Temple's bound for H₉⁸⁺ as a piece of the honeycomb lattice

Nuclei 1–9, each of charge 1, are fixed in the xy plane at (0,2), (0,4), (2,0), (2,2), (2,4), (2,6), (3,1), (3,3) and (3,5), with x in units of 0.25 and y in units of 0.25√3. An electron in ℝ³, at distances r₁, …, r₉ from them, has H = −½Δ − 1/r₁ − … − 1/r₉ in atomic units. We enclose its ground energy E from a trial function's mean ⟨H⟩ and variance σ².

Bounds are rounded outwards (lower ones down, upper ones up), and gaps come from the printed numbers. Each basis's ⟨H⟩ and Eckart's numerator are rounded up, and ρ and Eckart's denominator down.

The point group C₂v makes the sites within {1,2}, {3,6}, {4,5} and {7,9} equivalent. The distances, which the sums use unrounded, are
site | to 1,2 | to 3,6 | to 4,5 | to 7,9 | to 8 | others' charge/distance, summed | ⟨H⟩ in its 1s orbital
1 | 0.866 | 1, 1.80 | 0.5, 1 | 0.866, 1.5 | 0.866 | 8.69 | −6.27
3 | 1, 1.80 | 2.60 | 0.866, 1.73 | 0.5, 2.18 | 1.32 | 6.89 | −5.39
4 | 0.5, 1 | 0.866, 1.73 | 0.866 | 0.5, 1.32 | 0.5 | 10.6 | −6.62
7 | 0.866, 1.5 | 0.5, 2.18 | 0.5, 1.32 | 1.73 | 0.866 | 8.77 | −6.02
8 | 0.866 (×2) | 1.32 (×2) | 0.5 (×2) | 0.866 (×2) | – | 10.1 | −6.65

The ground state has no node, so the group leaves it unchanged, and all trial functions below are invariant too. If ρ is at most the next level of that symmetry, then ⟨(H−E)(H−ρ)⟩ ≥ 0, so E ≥ ⟨H⟩ − σ²/(ρ − ⟨H⟩) once ⟨H⟩ < ρ. Birman–Schwinger with N Sturmian shells on each of the 9 sites and a bounded tail certifies these floors under the first three such levels:
N | lowest | second | third | time
2 | −10.7 | −7.96 | −7.41 | 70 ms
4 | −9.76 | −6.23 | −5.88 | 50 ms
6 | −9.70 | −6.13 | −5.65 | 0.2 s
8 | −9.69 | −6.11 | −5.61 | 0.6 s
11 | −9.683 | −6.104 | −5.596 | 4.0 s
So take ρ = −6.11.

As a first trial function u, add up
−2e^(−0.8rᵢ²) + 5e^(−6rᵢ²) for i = 1,2;
e^(−6rᵢ²) for i = 3,6;
10e^(−0.8rᵢ²) + 9e^(−6rᵢ²) for i = 4,5;
−3e^(−0.8rᵢ²) + 3e^(−6rᵢ²) for i = 7,9;
−5e^(−0.8r₈²) + 8e^(−6r₈²).
With T = −½Δ and V = T − H, normalized u has ⟨T⟩ = 2.74, ⟨V⟩ = 12.27, ‖Tu‖² = 20.09, 2⟨Tu,Vu⟩ = 87.80 and ⟨V²⟩ = 163.48. So ⟨H⟩ is in [−9.53, −9.52] and σ² = ‖Hu‖² − ⟨H⟩² ≈ 20.09 − 87.80 + 163.48 − 90.77, from unrounded integrals, is at most 5.01, which gives E ≥ −9.53 − 5.01/3.41 ≥ −11.0.

Now give each site Gaussians with exponents 0.15×2.5ʲ, j = 0–31 for s, 1–10 for p, 1–6 for d and 2–4 for f, and keep their combinations of that symmetry; the interval integrals take 71 s. Temple uses the Ritz vector, and Lehmann's bound is Temple's maximized over the basis, which grows in j or in angular momentum, whichever gives the smaller σ². The split is the percentage of σ² within 0.05 of a site, from 0.05 to 0.5, and beyond 0.5 (uncertified).
basis | size | ⟨H⟩ | σ² ≤ | split | Temple | Lehmann | its gap/(−E)
s, j≤3 | 20 | −9.580 | 4.34 | 39/52/9 | −10.84 | −10.72 | 12%
s, j≤6 | 35 | −9.664 | 1.65 | 75/22/3 | −10.13 | −10.09 | 4.4%
s, j≤10 | 55 | −9.665 | 0.488 | 50/40/10 | −9.81 | −9.78 | 1.2%
sp, j≤10 | 145 | −9.6800 | 0.258 | 93/6/1 | −9.753 | −9.751 | 0.73%
sp, j≤15 | 170 | −9.6800 | 0.0422 | 61/32/7 | −9.692 | −9.691 | 0.11%
sp, j≤20 | 195 | −9.68006 | 0.0196 | 16/69/15 | −9.6856 | −9.6845 | 0.046%
spd, j≤20 | 279 | −9.680452 | 0.00288 | 89/8/3 | −9.68126 | −9.68122 | 0.0079%
spd, j≤25 | 304 | −9.680452 | 0.000656 | 50/37/13 | −9.68064 | −9.68060 | 0.0015%
spdf, j≤25 | 358 | −9.6804558 | 0.000372 | 73/20/7 | −9.680560 | −9.680552 | 0.00099%
spdf, j≤31 | 388 | −9.6804558 | 0.000138 | 26/54/20 | −9.680495 | −9.680486 | 0.00031%
In the last row Temple's bound is 0.000138/3.57 ≈ 3.9×10⁻⁵ under ⟨H⟩, and beats the Sturmian floor −9.683.

Raising the top exponent from 1431 to 139698 divides σ² by 6.1 and lifts Temple's bound by 0.061, while the unrounded ⟨H⟩ moves by 6×10⁻⁶. A missing cusp costs variance in proportion to (charge × ψ)² at the site. The best ψ has |ψ| = 0.68 at {1,2}, |ψ| = 0.22 at {3,6}, |ψ| = 1.1 at {4,5}, |ψ| = 0.53 at {7,9} and |ψ| = 1.1 at {8}, which, counting every site, predicts shares of 18%, 2%, 46%, 11% and 23%; within 0.05 of the sites, the row sp, j≤10 has 18%, 2%, 46%, 10% and 24% (rounded to total 100%).

Leaving out some of the 388 functions moves the two unrounded bounds as follows:
left out | ⟨H⟩ rises by | Lehmann falls by
j>10 | 6.4×10⁻⁶ | 0.066
exponents up to 0.375 | 2.9×10⁻⁶ | 1.2×10⁻⁵
p | 0.00012 | 0.0035
d | 2.9×10⁻⁵ | 0.00060
f | 2.9×10⁻⁶ | 4.1×10⁻⁵
those on {1,2} | 0.0028 | 0.0089
those on {3,6} | 0.00033 | 0.0061
those on {4,5} | 0.0077 | 0.29
those on {7,9} | 0.0017 | 0.011
those on {8} | 0.0034 | 0.030

With ρ = −7.96 from N = 2, Temple's last gap would be 8.0×10⁻⁵ in place of 3.9×10⁻⁵. Ignoring symmetry, ρ couldn't exceed the first excited level, about −7.67 (uncertified), which would widen the gap at least 1.7-fold. Lehmann's method with two levels under ρ = −5.6 gives E ≥ −9.680482. Its floor for the second level of this symmetry, with the second Ritz value, puts that level in [−6.10111, −6.10093], which is [3.57934, 3.57956] above E. By Eckart's inequality, at most (⟨H⟩ − E)/(ρ − E) ≤ 2.7×10⁻⁵/3.57 ≤ 7.6×10⁻⁶ of the last Ritz vector's squared norm lies outside the true state. Altogether −9.680482 ≤ E ≤ −9.6804558.